Ground-state bootstrap of two coupled Kerr oscillators and one linear mode with two-photon driving

Bosonic modes a, b and c have, with no cut-off on the number of quanta,
  H = a†²a² + 2a†a − (a†² + a²) + b†²b² − 3b†b − 0.5(b†² + b²) + 2c†c + 0.25(a†b†c + c†ab) + 0.25(b†c† + bc).
Bound its lowest eigenvalue E₀ on both sides.

Bounds, including derived ones, are rounded outwards (lower ones down, upper ones up). Widths and growth factors come from the printed numbers.

Means are taken in a ground state, averaged over (b, c) → (−b, −c) and complex conjugation, so they are real. The equations of motion are
  [a, H] = 2a†a² + 0.25b†c − 2a† + 2a
  [b, H] = 2b†b² + 0.25a†c − b† − 3b + 0.25c†
  [c, H] = 0.25ab + 0.25b† + 2c
Stationarity, ⟨[O, H]⟩ = 0, gives
  O = a: 2⟨a†a²⟩ + 0.25⟨c†b⟩ = 0
  O = a²: 4⟨a†a³⟩ + 0.5⟨b†ac⟩ + 6⟨a²⟩ − 4⟨a†a⟩ − 2 = 0
  O = b²: 4⟨b†b³⟩ + 0.5⟨b†c†a⟩ − 4⟨b²⟩ − 2⟨b†b⟩ + 0.5⟨c†b⟩ − 1 = 0
  O = c²: 0.5⟨abc⟩ + 0.5⟨c†b⟩ + 4⟨c²⟩ = 0
  O = c†ab: 2⟨a†c†a²b⟩ + 2⟨b†c†ab²⟩ − 0.25⟨a†b†ab⟩ + 0.25⟨a†c†ac⟩ + 0.25⟨b†c†bc⟩ − 0.25⟨ab²⟩ − 3⟨c†ab⟩ − 2⟨b†ac⟩ − ⟨b†c†a⟩ + 0.25⟨c†²a⟩ + 0.25⟨c†c⟩ = 0
No operator lowers the ground energy, so ⟨O†[H, O]⟩ ≥ 0:
  O = a: −2⟨a†²a²⟩ − 0.25⟨c†ab⟩ + 2⟨a²⟩ − 2⟨a†a⟩ ≥ 0
  O = a†: 2⟨a†²a²⟩ + 0.25⟨c†ab⟩ − 2⟨a²⟩ + 6⟨a†a⟩ + 2 ≥ 0
  O = b: −2⟨b†²b²⟩ − 0.25⟨c†ab⟩ + ⟨b²⟩ + 3⟨b†b⟩ − 0.25⟨bc⟩ ≥ 0
  O = b†: 2⟨b†²b²⟩ + 0.25⟨c†ab⟩ − ⟨b²⟩ + ⟨b†b⟩ + 0.25⟨bc⟩ − 3 ≥ 0
  O = a†a: −0.25⟨c†ab⟩ + 4⟨a²⟩ ≥ 0
  O = a†b: 2⟨a†²b†a²b⟩ − 2⟨a†b†²ab²⟩ − 0.25⟨a†c†a²b⟩ + 0.25⟨b†c†ab²⟩ − 2⟨b†a²b⟩ + ⟨a†ab²⟩ + 9⟨a†b†ab⟩ − 0.25⟨a†abc⟩ − 2⟨b†²b²⟩ − 0.5⟨c†ab⟩ + ⟨b²⟩ + 5⟨b†b⟩ − 0.25⟨bc⟩ ≥ 0

For a short certificate, H equals −6.3 + Σ v†Gv, where the positive pivots of G's Gaussian elimination show that it is a sum of squares:
  v = (b², a², b†b, a†a, a, a†, 1), G = [0.255, 0, 0, 0, 0, −0.0305, −0.5; 0, 0.984, 0, 0, −0.034, 0, −0.404; 0, 0, 0.745, −0.02095, −0.003, 0.003, −1.8888; 0, 0, −0.02095, 0.016, 0.0546, −0.0206, 0.048; 0, −0.034, −0.003, 0.0546, 1.667, −0.596, −0.06; −0.0305, 0, 0.003, −0.0206, −0.596, 0.221, 0.0806; −0.5, −0.404, −1.8888, 0.048, −0.06, 0.0806, 6.0464], pivots ≈ 0.26, 0.98, 0.75, 0.015, 1.5, 0.0040, 0.11
    v†Gv = a†²a² − 0.0419a†b†ab + b†²b² − 0.0305(a†b†² + ab²) − (a†² + a²) + 2a†a − 0.5(b†² + b²) − 3.0326b†b + 6.2674
  v = (ab, c, b†), G = [0.0419, 0.25, 0.0305; 0.25, 2, 0.25; 0.0305, 0.25, 0.0326], pivots ≈ 0.042, 0.51, 0.0013
    v†Gv = 0.0419a†b†ab + 0.0305(a†b†² + ab²) + 0.25(a†b†c + c†ab) + 0.0326b†b + 0.25(b†c† + bc) + 2c†c + 0.0326
So E₀ ≥ −6.3.

By themselves, squares O†O with O above weight 2 add nothing, since their leading terms can't cancel. They count in the rows that impose both ⟨O†O⟩ ≥ 0 and ⟨O†[H, O]⟩ ≥ 0. The weights are 1 for a and b and 2 for c. The table has the least and greatest ⟨H⟩ that the constraints allow, for all O up to a weight, from exactly checked semidefinite duals. The width between them is relative to 1.12, the best upper bound's gain over the best coherent state, whose energy is about −4.100.

constraints | free moments | lower | upper | width | seconds
squares only | 29 | −5.473 | none | — | 0.03
both, weight 2 | 41 | −5.473 | −1.724 | 3.3 | 0.08
both, weight 3 | 150 | −5.281 | −4.640 | 0.57 | 2
both, weight 4 | 375 | −5.224949 | −5.103 | 0.11 | 47

A trial state with 18 oscillator states a mode gives E₀ ≤ −5.224885. With constraints left out at weight 3, each bound's distance from the opposite end of the best interval, [−5.224949, −5.224885], grows by the factor in brackets:

restriction | lower | upper
O above weight 2 only annihilates | −5.473 (×4.4) | −1.724 (×6.0)
O above weight 2 has at most one creation operator | −5.470 (×4.4) | −1.729 (×6.0)
no O above weight 2 mixes modes | −5.473 (×4.4) | −1.724 (×6.0)
⟨O†[H, O]⟩ ≥ 0 only to weight 2, stationarity kept | −5.447 (×4.0) | −1.729 (×6.0)
⟨O†O⟩ only to weight 2 | −5.394 (×3.0) | −4.424 (×1.4)

With ⟨H⟩ at most the trial state's energy, the constraints bound other means, beside uncertified values.

mean of | certified at weight 3 | an optimum with squares only
a†a | [0.125, 0.139] | 0.14
b†b | [2.06, 2.41] | 2.32
c†c | [0.030, 0.051] | 0.061
a†²a² | [0.1399, 0.1477] | 0.16
a† + a | [0.091, 0.147] | 0.12
a†² + a² | [0.734, 0.757] | 0.80
a†b†ab | [0.260, 0.333] | 0.34

The best coherent state, rounded to a = 0.3, b = 1.4 and c = −0.2, gives E₀ ≤ −4.092. On the Fock states |0, 0, 0⟩, |0, 2, 0⟩, |0, 3, 1⟩, |0, 4, 0⟩, |2, 2, 0⟩,
  H = [0, −0.5√2, 0, 0, 0; −0.5√2, −4, 0.25√3, −√3, −√2; 0, 0.25√3, −1, 0, 0; 0, −√3, 0, 0, 0; 0, −√2, 0, 0, 2],
and the vector (0.14, 1, −0.11, 0.34, 0.2) gives E₀ ≤ −5.02. The ratio ⟨a†²a²⟩/⟨a†a⟩² is in [7.2, 9.5], so the quanta are bunched. The variance of i(a† − a) is in [0.493, 0.544], below the vacuum's 1.